A pseudospin-9/2 Bose gas with collision energies 5, 3, 0, 2, 1: bounds for all particle numbers

N bosons share the 10 states of a pseudospin f = 9/2, such as the lowest Landau level of a sphere with 9 vortices. With n_F the number of pairs of total spin F = 1, 3, 5, 7, 9,
H = 5 n₁ + 3 n₃ + 2 n₇ + n₉.
Bound the ground-state energy E_N for every N, and the energy per pair e = lim 2E_N/N².

Bounds are rounded outwards (lower ones down, upper ones up). Gaps and percentages come from the printed numbers.

The energy per pair is linear in the fractions x_F of pairs with each F, and any condensate bounds it from above. In one Zeeman state the x_F are squared Clebsch–Gordan coefficients, and the energies are about 1 for |9/2⟩, 1.471 for |7/2⟩, 0.9303 for |5/2⟩, 1.494 for |3/2⟩ and 1.924 for |1/2⟩. The lowest has x = (0, 0, 21/65, 56/221, 36/85) and the energy 1028/1105. Among all superpositions of two Zeeman states, the following have the two lowest interior minima. The state √p |9/2⟩ + √(1 − p) |−3/2⟩ has p² + (3632/2431) (1 − p)² + (4172/2431) p(1 − p), which is at most 0.975 at p = 0.818. The state √p |7/2⟩ + √(1 − p) |3/2⟩ has (25/17) p² + (3632/2431) (1 − p)² + (1152/1105) p(1 − p), which is at most 1.002 at p = 0.506. A search over all 10 amplitudes finds nothing below the best of these, so e ≤ 0.931, with x ≈ (0, 0, 0.323, 0.253, 0.424).

For k = 1, …, 9, the rank-k multipole's square, N + 2 Σ R_k(F) n_F with the 6j symbol R_k(F) = 10{9/2 9/2 F; 9/2 9/2 k}, isn't negative. So G_k = Σ R_k(F) x_F ≥ −1/(N − 1), which tends to 0. Minimizing over the x_F under such conditions bounds e from below. Start from e ≥ 0 at x₅ = 1, and each time impose the violated one that gains most.
1. G₅ = (−338 x₁ + 387 x₃ − 339 x₅ + 376 x₇ + 36 x₉)/858 is −0.395 there. Imposing G₅ ≥ 0 gives e ≥ 0.904, at x₅ = 12/125 and x₉ = 113/125. In its place, G₂ (which was −0.29) would give 0.345, G₁ (which was −0.39) would give 0.325 and G₄ (which was −0.020) would give 0.136.
All 9 now hold. As Σ x_F = 1,
5 x₁ + 3 x₃ + 2 x₇ + x₉ = 113/125 + (286/125) G₅ + (1874/375) x₁ + (133/125) x₃ + (7/75) x₇,
so for every N, (113/125) N(N − 1) − (286/125) N ≤ 2E_N ≤ (1028/1105) N(N − 1).

Unrounded, the best condensate has, for k ≤ 8, G₁ ≈ 0.25, G₂ ≈ 0.015, G₃ ≈ 0.20, G₄ ≈ 0.11, G₅ ≈ 0.0012, G₆ ≈ 0.12, G₇ ≈ 0.17, G₈ ≈ 0.082. With its energy rounded up to 0.931, the excess of 0.027 over 0.904 comes from the certificate's terms (multiplier times value in the unrounded state), led by (7/75)·0.253 for x₇ (87%) and (286/125)·0.00117 for G₅ (10%). The other 3% is rounding.

Any q of the bosons have at least the q-particle ground energy, so that energy per pair also bounds e. It can be taken for the plain H, or after subtracting the best multiples of the G_k.
q | levels | e ≥, plain | e ≥, with G_k | gap | time
2 | 5 | 0.000 | 0.904 | 4.4% | <1 ms
3 | 15 | 0.496 | 0.905 | 4.2% | 60 ms
4 | 43 | 0.632 | 0.908 | 3.7% | 0.2 s
6 | 227 | 0.756 | 0.913 | 2.9% | 0.3 s
8 | 910 | 0.808 | 0.915 | 2.6% | 2 s
Gaps are shares of 17/11 − 0.931, the gain over the mean pair energy. So 0.915 ≤ e ≤ 0.931, with the lower bound from the row q = 8, whose own certificate isn't printed. With the energy capped at that upper bound, the linear program proves that the optimal condensate has x₁ ≤ 0.006 and a spin per boson, √(24.75 G₁), of 2.39 to 4.27.

At finite N, the bounds on E_N are:
N | ≥ (same certificate) | ≥ (linear program at this N) | ≤ (diagonalization) | ≤ (condensate)
5 | 3.3 | 3.3 | 7.3 | 9.4
6 | 6.6 | 6.6 | 11.4 | 14.0
8 | 16.1 | 16.1 | 22.7 | 26.1
9 | 22.2 | 22.2 | 29.7 | 33.5
12 | 45.9 | 45.9 | 56.4 | 61.5